Ground-state bootstrap of an anharmonic well in a magnetic field

A spinless particle of unit mass and charge moves in ℝ², with ħ = 1, in a uniform field B = 1 across the plane. H = ½(p − A)² + V, with A = ½B(−y, x) and
  V = −x² + 0.5x⁴ + 0.25y⁴ − 0.25x²y² − 0.5xy².
Bound the ground energy E₀ on both sides.

Bounds, including those on V and trial energies, are rounded outwards (lower ones down, upper ones up). Widths, growth factors and percentages come from the printed numbers, and keep two significant digits.

Expanded,
  H = 0.5p_x² + 0.5p_y² − 0.5xp_y + 0.5yp_x + 0.5x⁴ − 0.25x²y² + 0.25y⁴ − 0.5xy² − 0.875x² + 0.125y².
Means are averaged over the symmetry y → −y with complex conjugation. The equations of motion are
  i[H, x] = p_x + 0.5y
  i[H, y] = p_y − 0.5x
  i[H, p_x] = 0.5p_y − 2x³ + 0.5xy² + 0.5y² + 1.75x
  i[H, p_y] = −0.5p_x + 0.5x²y − y³ + xy − 0.25y
and stationarity gives
  O = y: ⟨p_y⟩ − 0.5⟨x⟩ = 0
  O = p_x: 0.5⟨p_y⟩ − 2⟨x³⟩ + 0.5⟨xy²⟩ + 0.5⟨y²⟩ + 1.75⟨x⟩ = 0
  O = xy: ⟨xp_y⟩ + ⟨yp_x⟩ − 0.5⟨x²⟩ + 0.5⟨y²⟩ = 0
  O = xp_x: ⟨p_x²⟩ + 0.5⟨xp_y⟩ + 0.5⟨yp_x⟩ − 2⟨x⁴⟩ + 0.5⟨x²y²⟩ + 0.5⟨xy²⟩ + 1.75⟨x²⟩ = 0
  O = yp_y: ⟨p_y²⟩ − 0.5⟨xp_y⟩ − 0.5⟨yp_x⟩ + 0.5⟨x²y²⟩ − ⟨y⁴⟩ + ⟨xy²⟩ − 0.25⟨y²⟩ = 0
No operator lowers the ground energy, so ⟨O†[H, O]⟩ ≥ 0:
  O = x − iy: −⟨xp_y⟩ + ⟨yp_x⟩ + 0.5⟨x²⟩ + 0.5⟨y²⟩ + 1 ≥ 0
  O = p_x + ip_y: −0.5⟨p_x²⟩ − 0.5⟨p_y²⟩ + 2⟨x³p_y⟩ + 0.5⟨x²yp_x⟩ − 0.5⟨xy²p_y⟩ − ⟨y³p_x⟩ + ⟨xyp_x⟩ − 0.5⟨y²p_y⟩ − 1.75⟨xp_y⟩ − 0.25⟨yp_x⟩ + 2.75⟨x²⟩ + 1.25⟨y²⟩ − 0.5⟨x⟩ − 0.75 ≥ 0
  O = p_x − ip_y: 0.5⟨p_x²⟩ + 0.5⟨p_y²⟩ − 2⟨x³p_y⟩ − 0.5⟨x²yp_x⟩ + 0.5⟨xy²p_y⟩ + ⟨y³p_x⟩ − ⟨xyp_x⟩ + 0.5⟨y²p_y⟩ + 1.75⟨xp_y⟩ + 0.25⟨yp_x⟩ + 2.75⟨x²⟩ + 1.25⟨y²⟩ − 0.5⟨x⟩ − 0.75 ≥ 0
  O = p_x − ix: −⟨p_x²⟩ + 0.5⟨xp_y⟩ − 0.5⟨yp_x⟩ − 2⟨x⁴⟩ + 0.5⟨x²y²⟩ + 0.5⟨xy²⟩ + 4.75⟨x²⟩ − 0.25⟨y²⟩ − 0.375 ≥ 0
  O = p_y − iy: −⟨p_y²⟩ + 0.5⟨xp_y⟩ − 0.5⟨yp_x⟩ + 0.5⟨x²y²⟩ − ⟨y⁴⟩ + ⟨xy²⟩ − 0.25⟨x²⟩ + 1.25⟨y²⟩ − 0.5⟨x⟩ + 0.625 ≥ 0
Products of x and p are Weyl-ordered.

The lowest Landau level and V ≥ −1.458, which a sum of squares proves, give E₀ ≥ −0.958. With mixed moments, H equals −0.36 + v†Gv, where the positive pivots of G's Gaussian elimination show that it is a sum of squares:
  v = (p_y, ip_x, y², x², iy, x, 1), G = [0.5, −0.31, 0, 0, −0.286, −0.25, 0; −0.31, 0.5, −0.265, 0.218, 0.25, 0.399, −0.097; 0, −0.265, 0.25, −0.125, −0.0623, −0.25, −0.03; 0, 0.218, −0.125, 0.5, 0.051, 0, −0.645; −0.286, 0.25, −0.0623, 0.051, 0.185, 0.201, −0.023; −0.25, 0.399, −0.25, 0, 0.201, 0.415, 0.218; 0, −0.097, −0.03, −0.645, −0.023, 0.218, 1.045], pivots ≈ 0.50, 0.31, 0.022, 0.17, 0.0042, 0.0031, 0.046
So E₀ ≥ −0.36.

By themselves, squares O†O with O above weight 2 add nothing, since their leading terms can't cancel. They count in the rows that impose both ⟨O†O⟩ ≥ 0 and ⟨O†[H, O]⟩ ≥ 0. The weights are 1 for x and y and 2 for each momentum. The table has the least and greatest ⟨H⟩ that the constraints allow, for all O up to a weight, from exactly checked semidefinite duals. The width between them is relative to E₀ − min V ≈ 1.86.

constraints | free moments | lower | upper | width | seconds
squares only | 16 | −0.25 | none | — | 0.02
both, weight 2 | 13 | −0.25 | 1.01 | 0.68 | 0.04
both, weight 3 | 27 | 0.365 | 0.68 | 0.17 | 0.1
both, weight 4 | 43 | 0.40300 | 0.463 | 0.032 | 0.5
both, weight 5 | 70 | 0.403893 | 0.40431 | 2.2×10⁻⁴ | 2
both, weight 6 | 99 | 0.40390449 | 0.4039066 | 1.1×10⁻⁶ | 11

A trial state with 46 oscillator states a mode gives E₀ ≤ 0.40390470. With constraints left out at weight 5, each bound's distance from the opposite end of the best interval, [0.40390449, 0.40390470], grows by the factor in brackets:

restriction | lower | upper
momenta appear in no product | 0.355 (×4200) | 0.84 (×1100)
no product of two momenta | 0.40325 (×56) | 0.482 (×190)
no O above weight 2 mixes variables | 0.392 (×1000) | 0.54 (×340)
⟨O†[H, O]⟩ ≥ 0 only to weight 4, stationarity kept | 0.40300 (×77) | 0.463 (×150)
⟨O†O⟩ only to weight 4 | 0.40374 (×14) | 0.415 (×27)

With ⟨H⟩ at most the trial state's energy, the constraints bound other means, beside uncertified values.

mean of | certified at weight 5 | an optimum with squares only
L = xp_y − yp_x | [0.39033, 0.39071] | 0.78
x² + y² | [1.72132, 1.72184] | 2.83
x | [0.66778, 0.66819] | 0.25
x² − y² | [0.11924, 0.11942] | 0.23
(x² + y²)² | [5.2747, 5.2772] | 9.41

The trial states (x + iy)ᵐ exp(−(x² + y²)/4v) have energies
  m = 0: 0.25/v − 0.75v + 2v² ≤ 0.622 at v = 0.47
  m = 1: 0.5/v − 0.5 − 1.5v + 6v² ≤ 1.110 at v = 0.39
At B = 0, weight 5 and a trial state put the ground energy in [0.279314, 0.279332], so the diamagnetic shift is in [0.1245724, 0.1245907]. Keeping the zero-field state adds B²⟨x² + y²⟩/8 ≈ 0.2141, which is 72% above the shift's upper bound. In other fields, at weight 5:

B | E₀ | ⟨xp_y − yp_x⟩
0.5 | [0.31182, 0.31239] | [0.1714, 0.1724]
1.5 | [0.54101, 0.54144] | [0.7214, 0.7239]
2 | [0.70507, 0.70561] | [1.2242, 1.2274]